Bosons with density-assisted hopping on the maple-leaf lattice at filling 1

Each site of the infinite maple-leaf lattice (the 3.3.3.3.6 tiling, whose bonds form disjoint hexagons, disjoint triangles and dimers) holds any number of bosons, n = b†b. A site has 2 hexagon bonds, 2 triangle bonds and 1 dimer bond.
H = −Σ_hexagon K_ij − Σ_triangle K_ij − Σ_dimer K_ij + Σ u_i, with K_ij = b_i†b_j + (3/2)b_i†(n_i + n_j)b_j + h.c. and u = 30n(n − 1).
Bound e, the lowest energy per site at mean density ⟨n⟩ = 1.

Bounds and percentage ranges are rounded outwards (lower ends down, upper ends up). Gaps and other percentages come from the printed numbers.

Anderson's bound writes H as a sum of overlapping cluster Hamiltonians h, each at least its lowest level. Single bonds need no chemical potential here. Each h conserves N = Σ n, so small N can be diagonalized (levels at or near the minimum are rounded down, to certified floors). For the tail of large N, h is bounded by a sum of one-site floors, since K_ij ≤ κ_i + κ_j with κ = −½n + 3n².
A hexagon bond has h = −K₁₂ + 0.2(u₁ + u₂). On |1, 1⟩, |2, 0⟩ (symmetrized) it is [0, −5; −5, 12]. For N = 0…2 the lowest levels are 0, −1, −1.8103. For whole n the floor is 3n² − 5.5n ≥ 3.5n − 6 on each end, so h ≥ 3.5N − 12, which is at least −1.5 from N = 3 on.
A triangle bond has the same h as a hexagon bond.
A dimer bond has the same h as a hexagon bond.
So e ≥ −1.8103 − 1.8103 + 1/2 × (−1.8103) ≥ −4.526.

For the star of bonds around a site, let h be 0.62u − 8.67n at the centre, plus the mean of 0.15u − 0.21n − K over its 2 hexagon neighbours, plus the mean of 0.15u − 0.21n − K over its 2 triangle neighbours, plus 0.08u − 0.11n − 0.5K for its dimer neighbour. For N = 0…9 the lowest levels are 0, −8.814, −9.736, −10.51, −11.113, −11.495, −11.5462, −10.543, −8.963, −6.903, and none is below −4.388 from there to N = 16. For whole n the floor is 11.1n² − 26.02n ≥ 3n − 17.92 on the centre, 0.75n² − 2.105n ≥ 3n − 8.565 on each of 2 tips, 0.75n² − 2.105n ≥ 3n − 8.565 on each of 2 tips and 0.9n² − 2.26n ≥ 3n − 7.68 on one tip, so h ≥ 3N − 59.86, which is at least −8.86 from N = 17 on. The stars add up to H with u replaced by u − 9.2n, so e ≥ 9.2 − 11.5462 ≥ −2.347.

Trial states bound e from above. The best Gutzwiller product of one-site states that was found has probabilities P(0), P(1), … ≈ 0.097, 0.810, 0.090, 0.003, <0.001, … with |⟨b⟩| = 0.69. From its unrounded amplitudes, on-site energy 6.001 and hopping −6.997 give e ≤ −0.996. Products of clusters of 2 sites, holding 1/3 of the hexagon bonds and 1/3 of the dimer bonds, give −1.069. Those of 3 sites, holding all the triangle bonds, give −1.167. Those of 4 sites, holding 1/3 of the hexagon bonds, 2/3 of the triangle bonds and 1/2 of the dimer bonds, give −1.224.

In the table, a cluster's bonds first have equal weights within a class, each with its share of its ends. Then each u, n and bond gets its own weight. The chemical potential is optimized for every entry. Sectors up to the listed N are certified one by one, on symmetric states, which hold the lowest level by Perron–Frobenius. A star's rim is the bonds among its tips. An asterisk means that the tail's floor is reached, so a higher N could do better. Gaps from the reweighted bounds to −1.224 are relative to T = 6.60, the size of the hopping energy in the cluster product.
clusters | sites | N ≤ | states in the largest sector | e ≥ (equal) | e ≥ (reweighted) | gap | seconds
bonds | 2, 2, 2 | 24 | 13 | −4.526 | −4.526 | 50% | 0.3
triangles | 3, 3 | 6 | 28 | −3.538 | −3.488 | 34% | 0.3
two triangles on one bond | 4, 4 | 12 | 455 | −3.021 | −2.945 | 26% | 3
stars | 6 | 17 | 8316 | −2.450 | −2.345 | 17% | 5
stars with their rims | 6 | 17 | 26334 | −2.523 | −2.418* | 18% | 28

Once averaged over the lattice's symmetries, a state has the same ⟨n⟩, ⟨u⟩ and ⟨K⟩ throughout each class, and reweighting exploits that. The optimum of the equally weighted stars has these uncertified averages:
part | averages | its best share of the class's u or K
α: 1 site of degree 5 | ⟨n⟩ = 1.00, ⟨u⟩ = 4.84 | 0.62
β: 2 sites of degree 1 | ⟨n⟩ = 1.00, ⟨u⟩ = 3.17 | 0.15
γ: 2 sites of degree 1 | ⟨n⟩ = 1.00, ⟨u⟩ = 3.17 | 0.15
δ: 1 site of degree 1 | ⟨n⟩ = 1.00, ⟨u⟩ = 3.17 | 0.08
2 hexagon bonds α–β | ⟨K⟩ = 2.58 | 1.00
2 triangle bonds α–γ | ⟨K⟩ = 2.58 | 1.00
1 dimer bond α–δ | ⟨K⟩ = 2.58 | 1.00
After reweighting, ⟨u⟩ = 4.34 on sites, ⟨K⟩ = 2.67 on hexagon bonds, ⟨K⟩ = 2.67 on triangle bonds and ⟨K⟩ = 2.67 on dimer bonds. Leaving the weights of n or of u unoptimized gives −2.377 or −2.450. With all weights free, also making equivalent sites agree on every P(n) up to n = 4 adds nothing visible. At the reweighted optimum (−2.345) the 6-site cluster has N = 6, and P(n) ≈ 0.071, 0.860, 0.067, 0.002, <0.001, … on a site of degree 5, against 0.087, 0.829, 0.081, 0.003, <0.001, … in the cluster product. Thus −2.345 ≤ e ≤ −1.224, and the Gutzwiller bound is too high by 3.4% to 21% of T.

With the hopping scaled by s, using reweighted two triangles on one bond:
s | e ≥ | Gutzwiller e ≤ | its largest |⟨b⟩|
1/4 | −0.126 | 0.000 | 0
1/2 | −0.575 | 0.000 | 0
3/4 | −1.477 | −0.0001 | 0.13
5/4 | −4.996 | −3.240 | 0.83
As e is concave in s, the true hopping energy at s = 1 is at least (−4.996 + 1.224)/0.25 = −15.088 and at most (−1.224 + 0.126)/0.75 = −1.464.